Closed-form bounds for an acyclic C₁₂H₁₄ non-Kekulé diradical in the Hubbard model

The molecule is C₁₂H₁₄, with the SMILES [CH2]C([CH2])=CC=CC=C(C=C)C=C. Its 12 carbons, numbered in that order, have one π orbital each, and the 11 bonds are 1–2–3, 4–5–…–10, 11–12, 2–4 and 8–11. The Hamiltonian is H = −t Σ hᵢⱼ + U Σ nᵢ↑nᵢ↓, where hᵢⱼ = Σσ (c†ᵢσ cⱼσ + h.c.) hops along a bond. Here t = 1 and U = 8, so energies are in units of t.

We bracket E₀, the lowest energy of this finite lattice model with 12 π electrons, from the bond graph and its spectrum. Working figures are rounded, while bounds come from interval arithmetic.

Bounds are rounded outwards (lower ones down, upper ones up), and working figures to the nearest. Gaps and percentages come from the printed bounds, and a percentage after “at least” is rounded down.

The graph is bipartite, with the seven atoms 1, 3, 4, 6, 8, 10 and 12 on one sublattice and five on the other, so by Lieb's theorem the ground state has spin 1. Its adjacency matrix A has two zero eigenvalues, and the others are ±x, where y = x² solves y⁵ − 11y⁴ + 43y³ − 72y² + 50y − 11 = 0. So x = 2.0647, 1.8750, 1.3481, 1 and 0.6355. Dropping the repulsion gives E₀ ≥ −2Σx ≥ −13.847.

At half filling the repulsion equals 4Σ(nᵢ − 1)². Shared equally among each atom's bonds, it leaves 11 dimers, whose lowest states are singlets at w/2 − √(w²/4 + 4), with w the mean of 8/degree over the two ends.

degrees | bonds | w | energy ≥
1 and 2 | 2 | 6 | −0.6056
1 and 3 | 2 | 16/3 | −0.6667
2 and 2 | 3 | 4 | −0.8285
2 and 3 | 4 | 10/3 | −0.9368

These add up to −8.7773. Give each atom all of its repulsion and half of each hop. Its d neighbours act as one orbital with hopping √d/2, so that star's lowest energy is 2 − √(4 + d). With four of degree 1, six of degree 2 and two of degree 3, E₀ ≥ −4×0.2361 − 6×0.4495 − 2×0.6458 = −4.9330.

Langer and Mattis's bound splits H − 24 by spin, into two copies of Tσ + 2Σsᵢ(nᵢσ − ½), where Tσ is one spin's hopping and sᵢ = 2nᵢ,−σ − 1 = ±1 is conserved. With s the diagonal matrix of those signs, each is at least −½tr√(A² + 4 − 2(As + sA)). Changing sign on one sublattice reverses only the last term, so by concavity it can be dropped:
E₀ ≥ 24 − tr√(A² + 4) ≈ 24 − 2(2.8745 + 2.7415 + 2.4119 + 2.2361 + 2.0985) − 2×2 = −4.7250, and the certified bound is E₀ ≥ −4.726.

For upper bounds, let the two spins fill the negative levels of −A with opposite staggered potentials ±Δ. At Δ = 3.8, with ω = √(x² + Δ²), each eigenvalue ±x contributes −x²/ω to the hopping energy and Δ/ω to the total staggered moment.

x | eigenvalues | ω | x²/ω | Δ/ω
2.0647 | 2 | 4.3247 | 0.9857 | 0.8787
1.8750 | 2 | 4.2374 | 0.8297 | 0.8968
1.3481 | 2 | 4.0320 | 0.4507 | 0.9425
1.0000 | 2 | 3.9294 | 0.2545 | 0.9671
0.6355 | 2 | 3.8528 | 0.1048 | 0.9863
0.0000 | 2 | 3.8000 | 0.0000 | 1.0000

The hopping energy is −5.2508, and the moment per atom is m = 0.94523. Each atom's double occupancy is (1 − mᵢ²)/4, and uneven moments only lower the total, so this spin-density wave's repulsion is at most 24(1 − m²) ≈ 2.5570, and E₀ ≤ −2.693. A self-consistent unrestricted determinant reaches −2.703, with |n↑ − n↓| = 0.97 (1, 3, 10, 12), 0.94 (4, 5, 6, 7, 9, 11) and 0.91 (2, 8) on the atoms in brackets.

A product of singlets puts the two-electron ground state on 2–4, 5–6, 7–8, 9–10 and 11–12 (4 − √20 = −0.4721 each), and leaves one electron on each of atoms 1 and 3. The other six bonds average to zero, so E₀ ≤ −2.360.

With the unrestricted determinant, −4.726 ≤ E₀ ≤ −2.703, a gap of 75% of that state's binding energy from separate atoms. A Lanczos vector over 627,264 determinants reaches −3.602, so at least 44% of that gap is on the upper side. Redoing the closed-form constructions at other U gives:

U | E₀ ≥ | ≤ spin-density wave | ≤ product of singlets | gap to the best of these
0.5 | −12.665 | −12.397 | −8.827 | 2.2%
1 | −11.613 | −10.974 | −7.807 | 5.8%
2 | −9.859 | −8.360 | −6.180 | 18%
4 | −7.394 | −5.075 | −4.142 | 46%
16 | −2.627 | −1.367 | −1.231 | 92%